Boundary terms in a cluster bound for the ionic t–V model on a chain with four-rings and five sites per cell at n = 1/2

Spinless fermions move on an infinite one-dimensional lattice with sites A, B, C, D and E in each cell. Each cell's bonds, with the far end's cell offset in brackets, are of four types:
  α: A–C
  β: A–D, D–A(1)
  γ: B–D, D–E
  δ: C–E, B–C(1)
Coordination numbers are 3 for A and C, 2 for B and E, and 4 for D.

  H = Σ_bonds [−t T_ij + V q_i q_j] + Σ_sites ε q_i,

with T_ij = c†_i c_j + h.c. and q_i = n_i − ½. Here t = 1 and V = 1; ε = −1 on A, B and E; ε = 1 on C and D. There are n = 1/2 fermions per site, or 5/2 per cell, and e is the ground-state energy per site.

Take the cluster B0 D0 E0 A1 C1 D1 E1, with sites numbered 1 to 7 in that order. Sites are named by position, so B1 is site B of cell 1. Which equalities between the means of equivalent operators raise its lower bound on e most, starting from equal weights?

Bounds are rounded outwards (lower ones down, upper ones up). Gaps and percentages come from the printed numbers.

Averaging a ground state over the lattice's symmetries keeps its energy and gives equivalent terms equal means. The equivalent sites are B ~ E. So if a cluster operator h has the same total coefficient, for each type of term, as one cell of H − μ Σ q_i, then 5e = ⟨h⟩, which is at least the lowest level λ of h over all sectors of particle number. Each bound has its own best μ, and a cluster's means refer to a mixture of the lowest states of h with the right density. The cluster has the bonds α 45, β 24 46, γ 12 23 67, δ 15 57. Equal weights give
  h = −(T_15 + T_24 + T_45 + T_46 + T_57) − (2/3)(T_12 + T_23 + T_67) + (q_1 q_5 + q_2 q_4 + q_4 q_5 + q_4 q_6 + q_5 q_7) + (2/3)(q_1 q_2 + q_2 q_3 + q_6 q_7) − q_4 − (2/3)(q_1 + q_3 + q_7) + q_5 + 0.5(q_2 + q_6) − μ[(q_4 + q_5) + (2/3)(q_1 + q_3 + q_7) + 0.5(q_2 + q_6)],
and e ≥ −1.0569 at μ ≈ −1.48. The largest sector has 35 states. Some of the means that should agree are (uncertified)
  q_1 0.349, q_3 −0.061, q_7 0.327;
  q_2 −0.285, q_6 −0.329;
  T_24 0.512, T_46 0.561;
  q_2 q_4 −0.151, q_4 q_6 −0.173;
  q_1 q_2 −0.146, q_2 q_3 −0.033, q_6 q_7 −0.157.

Upper bounds come from trial states. Uncorrelated sites, filled at random so as to minimize just the on-site terms, have energy −19/30. A Hartree–Fock state with about equal densities on equivalent sites gives e ≤ −0.9518. Matrix-product states of bond dimension 16, 40 and 100 give e ≤ −0.9554, −0.9558 and −0.9559. A gap is the distance from a lower bound to −0.9559, relative to the energy −19/30 + 0.9559 ≈ 0.3226 gained over the uncorrelated sites.

If operators F and G are equivalent in the lattice, a multiple of F − G may be added to h, and the best one forces ⟨F⟩ = ⟨G⟩. For the five types of operator whose means disagree most, among simple ones on up to three orbitals, imposing just the most violated relation gives
  q_1 − q_3, with mean 0.410: e ≥ −1.0412;
  q_1 T_23 − q_3 T_12, with mean 0.164: e ≥ −1.0434;
  q_2 q_3 − q_6 q_7, with mean 0.124: e ≥ −1.0503;
  T_47 − T_14, with mean 0.104: e ≥ −1.0550;
  T_46 − T_24, with mean 0.049: e ≥ −1.0567.
Each step below makes such trials and keeps the best, reoptimizing all coefficients. An arrow is a translation, and ~ another symmetry.
step | F | G | their sites | ⟨F⟩, ⟨G⟩ before | both after | lower bound | its rise as a share of the starting gap
1 | q_1 | q_3 | B0 ~ E0 | 0.349, −0.061 | 0.141 | −1.0412 | 16%
2 | T_23 | T_67 | D0 E0 → D1 E1 | 0.516, 0.316 | 0.423 | −1.0377 | 3.5%
3 | q_7 | q_3 | E1 → E0 | 0.309, 0.133 | 0.195 | −1.0341 | 3.6%
4 | q_2 T_14 | q_6 T_47 | D0 B0 A1 ~ D1 A1 E1 | −0.018, −0.085 | −0.062 | −1.0318 | 2.3%
5 | q_5 T_12 | q_5 T_67 | C1 B0 D0 ~ C1 D1 E1 | −0.165, −0.188 | −0.179 | −1.0315 | 0.3%
6 | q_2 q_4 | q_4 q_6 | D0 A1 ~ A1 D1 | −0.148, −0.167 | −0.163 | −1.0305 | 1.0%
7 | q_2 | q_6 | D0 → D1 | −0.282, −0.317 | −0.297 | −1.0297 | 0.8%
8 | T_27 | T_16 | D0 E1 ~ B0 D1 | −0.149, −0.218 | −0.182 | −1.0288 | 0.9%
9 | T_23 | T_12 | D0 E0 ~ B0 D0 | 0.378, 0.335 | 0.364 | −1.0273 | 1.5%
10 | q_4 T_67 | q_4 T_12 | A1 D1 E1 ~ A1 B0 D0 | 0.147, 0.111 | 0.128 | −1.0254 | 1.9%
11 | q_7 T_16 | q_1 T_27 | E1 B0 D1 ~ B0 D0 E1 | −0.045, −0.080 | −0.073 | −1.0249 | 0.5%
12 | q_3 T_12 | q_1 T_23 | E0 B0 D0 ~ B0 D0 E0 | 0.012, 0.004 | 0.003 | −1.0248 | 0.1%
13 | T_56 | T_25 | C1 D1 ~ D0 C1 | 0.145, 0.134 | 0.138 | −1.0247 | 0.1%
14 | q_2 q_3 | q_6 q_7 | D0 E0 → D1 E1 | −0.098, −0.105 | −0.103 | −1.0246 | 0.1%
15 | T_46 | T_24 | A1 D1 ~ D0 A1 | 0.562, 0.553 | 0.560 | −1.0244 | 0.2%

At step 10 the largest mismatch, 0.037 between T_14 and T_47, would have gained 0.0006, against 0.0019 for the one kept. Steps 4, 5, 8, 10, 11, 12 and 13 bring in operators that h did not contain. Rounded to three decimals, the final certificate, at μ = −1.759, adds to h
  0.322(q_1 − q_3) − 0.407(T_23 − T_67) + 0.081(q_7 − q_3) − 0.143(q_2 T_14 − q_6 T_47) − 0.022(q_5 T_12 − q_5 T_67) + 1.419(q_2 q_4 − q_4 q_6) + 1.226(q_2 − q_6) + 0.279(T_27 − T_16) + 0.571(T_23 − T_12) + 0.349(q_4 T_67 − q_4 T_12) + 0.075(q_7 T_16 − q_1 T_27) + 0.192(q_3 T_12 − q_1 T_23) + 0.123(T_56 − T_25) + 0.268(q_2 q_3 − q_6 q_7) + 0.352(T_46 − T_24).
With 0, 1, 2, … fermions the lowest levels are about −2.15, −4.52, −5.06, −5.121, −5.122, −4.80, −0.26, 5.65. The proved minimum gives e ≥ −5.1218/5 ≥ −1.0244.

Optimizing the weights of H's terms imposes 11 relations and gives −1.0281. Whole families add to that:
family | more relations | lower bound | share of that gap closed
+ q_k T_ij | 29 | −1.0241 | 5.5%
+ T_ij | 3 | −1.0248 | 4.6%
+ q_k q_i q_j | 8 | −1.0267 | 1.9%
+ q_i q_j | 3 | −1.0274 | 1.0%
+ the families on up to two orbitals together | 6 | −1.0246 | 4.8%
+ the families on up to three orbitals together | 43 | −1.0241 | 5.5%
The single families' largest mismatches at the optimized weights are q_5 T_16 0.058 against q_5 T_27 0.011; T_27 −0.136 against T_16 −0.255; q_1 q_2 q_7 −0.021 against q_1 q_6 q_7 −0.027; q_2 q_7 −0.062 against q_1 q_6 −0.077.
The last row took 0.2 s from a warm start, and the 15 chosen relations reach 99.1% of its gain over their starting point.

The gap 0.0682 of the best bound splits among the terms of H by the difference of their uncertified means:
term | coefficient per site | mean in the bound | in the best trial state | part of the gap
q_i on A | −0.2 | 0.269 | 0.346 | −0.015
q_i on B and E | −0.4 | 0.194 | 0.176 | 0.007
q_i on C | 0.2 | −0.3517 | −0.3516 | 0.00002
q_i on D | 0.2 | −0.306 | −0.347 | −0.008
T_ij on α bonds | −0.2 | 0.175 | 0.287 | −0.022
q_i q_j on α bonds | 0.2 | −0.109 | −0.148 | −0.008
T_ij on β bonds | −0.4 | 0.560 | 0.338 | 0.089
q_i q_j on β bonds | 0.4 | −0.168 | −0.153 | 0.006
T_ij on γ bonds | −0.4 | 0.341 | 0.335 | 0.002
q_i q_j on γ bonds | 0.4 | −0.100 | −0.099 | 0.0004
T_ij on δ bonds | −0.4 | 0.461 | 0.431 | 0.012
q_i q_j on δ bonds | 0.4 | −0.130 | −0.117 | 0.005

Result: −1.0241 ≤ e ≤ −0.9559, a gap of 21%. The lower bound comes from adding the family q_k T_ij, by a separate certificate that is not shown. The best mean-field energy found, −0.9518, is too high by 0.0041 to 0.0723.